A contact force in a quadratic-plus-quartic potential

(a) A particle on the line has H = −d²/dx² − (1/2)δ(x) + V with V = x⁴/2 − x²/4 (ħ²/2m = 1). Enclose its lowest energy E₀.
(b) As in (a), with V = x⁴/2 − x²/2.
(c) As in (a), with V = x⁴/2 − x².

Bounds are rounded outwards (lower ones down, upper ones up). Gaps and percentages come from the rounded numbers as printed.

(a) The ground state is even, so work on x > 0. The energy is ∫(ψ′² + Vψ²) − (1/4)ψ(0)². Completing the square with any W gives ∫((ψ′ + Wψ)² + Uψ²), with U = V + W′ − W², plus a boundary term. The boundary term is (W(0) − 1/4)ψ(0)², so W(0) = 1/4 gives E₀ ≥ inf U.

For W = 1/4, U = x⁴/2 − x²/4 − 1/16, and
  U + 3/32 = x⁴/2 − x²/4 + 1/32 = (1/2)(x² − 1/4)² ≥ 0
so E₀ ≥ −3/32 > −0.094.

With W = 1/4 + ax, inf U is largest near a = 0.478. For W = 1/4 + x/2, U = x⁴/2 − x²/4 + 1/2 − (x²/4 + x/4 + 1/16), and
  U − 3/25 = x⁴/2 − x²/2 − x/4 + 127/400 = (1/2)(x² − 13/20)² + (3/20)(x − 5/6)² + 1/480 ≥ 0
so E₀ ≥ 3/25 = 0.12.

With W = 1/4 + ax + bx², inf U is largest near a = 0.406 and b = 0.344. For W = 1/4 + 5x/12 + x²/3, U = x⁴/2 − x²/4 + 2x/3 + 5/12 − (x⁴/9 + 5x³/18 + 49x²/144 + 5x/24 + 1/16), and
  U − 1/3 = (x − 1)²(7x²/18 + x/2 + 1/48) ≥ 0
so E₀ ≥ 1/3 > 0.333.

Upper bound. In this form of the energy a trial state needs no condition at 0. Take ψ = (1 + 2x)φ with φ = e^(−2x), so that ψ′/φ = −4x. Averaging over the normalized φ², ⟨xⁿ⁺¹⟩/⟨xⁿ⟩ = (n + 1)/4, so ⟨x⟩ = 1/4, ⟨x²⟩ = 1/8, ⟨x³⟩ = 3/32, ⟨x⁴⟩ = 3/32, ⟨x⁵⟩ = 15/128 and ⟨x⁶⟩ = 45/256. Then
  norm = ⟨4x² + 4x + 1⟩ = 1/2 + 1 + 1 = 5/2
  kinetic = ⟨16x²⟩ = 2
  potential = ⟨2x⁶ + 2x⁵ − x⁴/2 − x³ − x²/4⟩ = 45/128 + 15/64 − 3/64 − 3/32 − 1/32 = 53/128
Also ψ(0)²/∫φ² = 4, so E₀ ≤ (2 + 53/128 − 1)/(5/2) = 181/320 < 0.566.

So 0.333 ≤ E₀ ≤ 0.566, a gap of 45% of the height above the sum of min V and the bare contact level (0.523). Numerically (uncertified) E₀ ≈ 0.4292. On the same scale the lower bounds −0.094, 0.120 and 0.333 miss it by 100%, 59% and 18%, and the upper by 26%.

(b) The boundary term is (W(0) − 1/4)ψ(0)², so W(0) = 1/4 gives E₀ ≥ inf U.

For W = 1/4, U = x⁴/2 − x²/2 − 1/16, and
  U + 3/16 = x⁴/2 − x²/2 + 1/8 = (1/2)(x² − 1/2)² ≥ 0
so E₀ ≥ −3/16 > −0.188.

With W = 1/4 + ax + bx², inf U is largest near a = 0.275 and b = 0.374. For W = 1/4 + 4x/15 + 2x²/5, U = x⁴/2 − x²/2 + 4x/5 + 4/15 − (4x⁴/25 + 16x³/75 + 61x²/225 + 2x/15 + 1/16), and
  U − 49/240 = 17x⁴/50 − 16x³/75 − 347x²/450 + 2x/3 = x(x − 1)²(17x/50 + 1/9) + (16/45)x(x − 5/4)² ≥ 0
so E₀ ≥ 49/240 > 0.204.

Upper bound. Take ψ = (1 + 2x)φ with φ = e^(−2x), so that ψ′/φ = −4x. Averaging over the normalized φ², ⟨xⁿ⁺¹⟩/⟨xⁿ⟩ = (n + 1)/4, so ⟨x⟩ = 1/4, ⟨x²⟩ = 1/8, ⟨x³⟩ = 3/32, ⟨x⁴⟩ = 3/32, ⟨x⁵⟩ = 15/128 and ⟨x⁶⟩ = 45/256. Then
  norm = ⟨4x² + 4x + 1⟩ = 1/2 + 1 + 1 = 5/2
  kinetic = ⟨16x²⟩ = 2
  potential = ⟨2x⁶ + 2x⁵ − 3x⁴/2 − 2x³ − x²/2⟩ = 45/128 + 15/64 − 9/64 − 3/16 − 1/16 = 25/128
Also ψ(0)²/∫φ² = 4, so E₀ ≤ (2 + 25/128 − 1)/(5/2) = 153/320 < 0.479.

Take ψ = (1 + 2x + 4x²)φ with φ = e^(−5x/2), so that ψ′/φ = −10x² + 3x − 1/2. Averaging over the normalized φ², ⟨xⁿ⁺¹⟩/⟨xⁿ⟩ = (n + 1)/5, so ⟨x⟩ = 1/5, ⟨x²⟩ = 2/25, ⟨x³⟩ = 6/125, ⟨x⁴⟩ = 24/625, ⟨x⁵⟩ = 24/625, ⟨x⁶⟩ = 144/3125, ⟨x⁷⟩ = 1008/15625 and ⟨x⁸⟩ = 8064/78125. Then
  norm = ⟨16x⁴ + 16x³ + 12x² + 4x + 1⟩ = 384/625 + 96/125 + 24/25 + 4/5 + 1 = 2589/625
  kinetic = ⟨100x⁴ − 60x³ + 19x² − 3x + 1/4⟩ = 96/25 − 72/25 + 38/25 − 3/5 + 1/4 = 213/100
  potential = ⟨8x⁸ + 8x⁷ − 2x⁶ − 6x⁵ − 11x⁴/2 − 2x³ − x²/2⟩ = 64512/78125 + 8064/15625 − 288/3125 − 144/625 − 132/625 − 12/125 − 1/25 = 52507/78125
Also ψ(0)²/∫φ² = 5, so E₀ ≤ (213/100 + 52507/78125 − 5/4)/(2589/625) < 0.375.

So 0.204 ≤ E₀ ≤ 0.375, a gap of 34% of the height above the sum of min V and the bare contact level (0.503). Numerically (uncertified) E₀ ≈ 0.3158. On the same scale the lower bounds −0.188 and 0.204 miss it by 100% and 22%, and the upper bounds 0.479 and 0.375 by 32% and 12%.

(c) The boundary term is (W(0) − 1/4)ψ(0)², so W(0) = 1/4 gives E₀ ≥ inf U.

For W = 1/4, U = x⁴/2 − x² − 1/16, and
  U + 9/16 = x⁴/2 − x² + 1/2 = (1/2)(x² − 1)² ≥ 0
so E₀ ≥ −9/16 > −0.563.

With W = 1/4 + ax + bx², inf U is largest near a = −0.0332 and b = 0.467. For W = 1/4 − x/20 + x²/2, U = x⁴/2 − x² + x − 1/20 − (x⁴/4 − x³/20 + 101x²/400 − x/40 + 1/16), and
  U + 1/8 = x⁴/4 + x³/20 − 501x²/400 + 41x/40 + 1/80 = (x − 5/4)²(x²/4 + 418x/625 + 1/125) + 31x³/5000 + 167x²/8000 ≥ 0
so E₀ ≥ −1/8 = −0.125.

Upper bound. Take ψ = (1 + 2x)φ with φ = e^(−2x), so that ψ′/φ = −4x. Averaging over the normalized φ², ⟨xⁿ⁺¹⟩/⟨xⁿ⟩ = (n + 1)/4, so ⟨x⟩ = 1/4, ⟨x²⟩ = 1/8, ⟨x³⟩ = 3/32, ⟨x⁴⟩ = 3/32, ⟨x⁵⟩ = 15/128 and ⟨x⁶⟩ = 45/256. Then
  norm = ⟨4x² + 4x + 1⟩ = 1/2 + 1 + 1 = 5/2
  kinetic = ⟨16x²⟩ = 2
  potential = ⟨2x⁶ + 2x⁵ − 7x⁴/2 − 4x³ − x²⟩ = 45/128 + 15/64 − 21/64 − 3/8 − 1/8 = −31/128
Also ψ(0)²/∫φ² = 4, so E₀ ≤ (2 − 31/128 − 1)/(5/2) = 97/320 < 0.304.

Take ψ = (1 + 2x + 9x²/2)φ with φ = e^(−5x/2), so that ψ′/φ = −45x²/4 + 4x − 1/2. Averaging over the normalized φ², ⟨xⁿ⁺¹⟩/⟨xⁿ⟩ = (n + 1)/5, so ⟨x⟩ = 1/5, ⟨x²⟩ = 2/25, ⟨x³⟩ = 6/125, ⟨x⁴⟩ = 24/625, ⟨x⁵⟩ = 24/625, ⟨x⁶⟩ = 144/3125, ⟨x⁷⟩ = 1008/15625 and ⟨x⁸⟩ = 8064/78125. Then
  norm = ⟨81x⁴/4 + 18x³ + 13x² + 4x + 1⟩ = 486/625 + 108/125 + 26/25 + 4/5 + 1 = 2801/625
  kinetic = ⟨2025x⁴/16 − 90x³ + 109x²/4 − 4x + 1/4⟩ = 243/50 − 108/25 + 109/50 − 4/5 + 1/4 = 217/100
  potential = ⟨81x⁸/8 + 9x⁷ − 55x⁶/4 − 16x⁵ − 25x⁴/2 − 4x³ − x²⟩ = 81648/78125 + 9072/15625 − 396/625 − 384/625 − 12/25 − 24/125 − 2/25 = −29242/78125
Also ψ(0)²/∫φ² = 5, so E₀ ≤ (217/100 − 29242/78125 − 5/4)/(2801/625) < 0.122.

So −0.125 ≤ E₀ ≤ 0.122, a gap of 40% of the height above the sum of min V and the bare contact level (0.616). Numerically (uncertified) E₀ ≈ 0.0534. On the same scale the lower bounds −0.563 and −0.125 miss it by 100% and 29%, and the upper bounds 0.304 and 0.122 by 41% and 11%.